Ranking 4 shapes of H₆⁵⁺

Shape I: Sites 1–6 are fixed at (0,0,0), (0,2,2), (1,1,1), (2,2,0), (3,3,1) and (4,4,0), in units of 1.6/√3.
Shape II: Sites 1–6 are fixed at (0,3,1), (1,0,2), (1,2,0), (2,1,1), (3,2,2) and (4,3,1), in units of 1.6/√3.
Shape III: Sites 1–6 are fixed at (0,0,2), (0,2,0), (1,1,1), (1,3,3), (2,2,2) and (3,3,1), in units of 1.6/√3.
Shape IV: Sites 1–6 are fixed at (0,1,2), (1,0,1), (2,1,0), (3,2,1), (4,1,2) and (4,3,0), in units of 1.6/√3.
Each site holds a proton. An electron in ℝ³ has H = −½Δ − Σ Zᵢ/rᵢ in atomic units, Zᵢ being the 6 charges and rᵢ its distances to them. How do I, II, III and IV rank by the ground energy E, and by E + U with the nuclear repulsion U?

Bounds are rounded outwards (lower ones down, upper ones up). Differences and the percentage come from the printed bounds.

First, each one's point group, its repulsion, and the upper bound from an atomic orbital exp(−Zᵢrᵢ) on the best site:
I (C₁): U = 5/1.6 + 5/√(20.48/3) + 1/√(28.16/3) + 2/√(48.64/3) + 1/√20.48 + 1/√(81.92/3) is in [6.2740, 6.2741]. Site 3 feels the potential 3/1.6 + 1/2.61 + 1/4.03 ≈ 2.51, and gives E ≤ −2.79.
II (C₁): U = 5/1.6 + 5/√(20.48/3) + 3/√(28.16/3) + 1/√(40.96/3) + 1/√(48.64/3) is in [6.5368, 6.5369]. Site 4 feels the potential 3/1.6 + 2/2.61 ≈ 2.64, and gives E ≤ −2.92.
III (C₂): U = 5/1.6 + 6/√(20.48/3) + 3/√(28.16/3) + 1/√(48.64/3) is in [6.6489, 6.6490]. Site 3 feels the potential 3/1.6 + 2/2.61 ≈ 2.64, and gives E ≤ −2.92.
IV (C₁): U = 5/1.6 + 5/√(20.48/3) + 2/√(28.16/3) + 1/√(40.96/3) + 1/√(48.64/3) + 1/√20.48 is in [6.4314, 6.4315]. Site 4 feels the potential 3/1.6 + 1/2.61 + 1/3.06 ≈ 2.58, and gives E ≤ −2.87.

By Lieb's monotonicity theorem, E can't fall if none of the 15 distances shrinks.
E(IV) ≤ E(I): sending IV's sites 1–6 to I's 6, 5, 4, 3, 2, 1 stretches R₁₄ from 3.06 to 4.03, R₁₅ from 3.70 to 4.53 and R₁₆ from 4.53 to 5.23.

Write E = −k²/2. Relative to −½Δ + k²/2, each k/rᵢ has the eigenvalue 1/n on the nth shell of Sturmians (hydrogen orbitals with exponent k) about its site. Raising these to 1/(N+1) past shell N can only strengthen the attraction, and dropping them only weaken it, so finite matrices enclose E (Birman–Schwinger). The table has these enclosures, and how many of the 6 pairs they order.
N | I | II | III | IV | by E | by E+U | time
2 | [−3.91, −1.95] | [−3.92, −2.04] | [−3.93, −2.08] | [−3.91, −1.99] | 0 | 0 | 70 ms
4 | [−3.17, −2.79] | [−3.26, −2.99] | [−3.31, −3.08] | [−3.21, −2.89] | 0 | 0 | 0.1 s
6 | [−3.097, −3.018] | [−3.212, −3.172] | [−3.270, −3.232] | [−3.153, −3.103] | 6 | 5 | 0.5 s
8 | [−3.085, −3.060] | [−3.205, −3.188] | [−3.262, −3.246] | [−3.144, −3.125] | 6 | 6 | 3.1 s

With the best bounds above, the differences in E are II − III in [0.041, 0.074], IV − II in [0.044, 0.080] and I − IV in [0.040, 0.084]. So III < II < IV < I. The widest enclosure is 16% of the least difference between III and I, 0.161. The differences in E + U are IV − I in [0.073, 0.118], II − IV in [0.025, 0.062] and III − II in [0.038, 0.072]. So I < IV < II < III.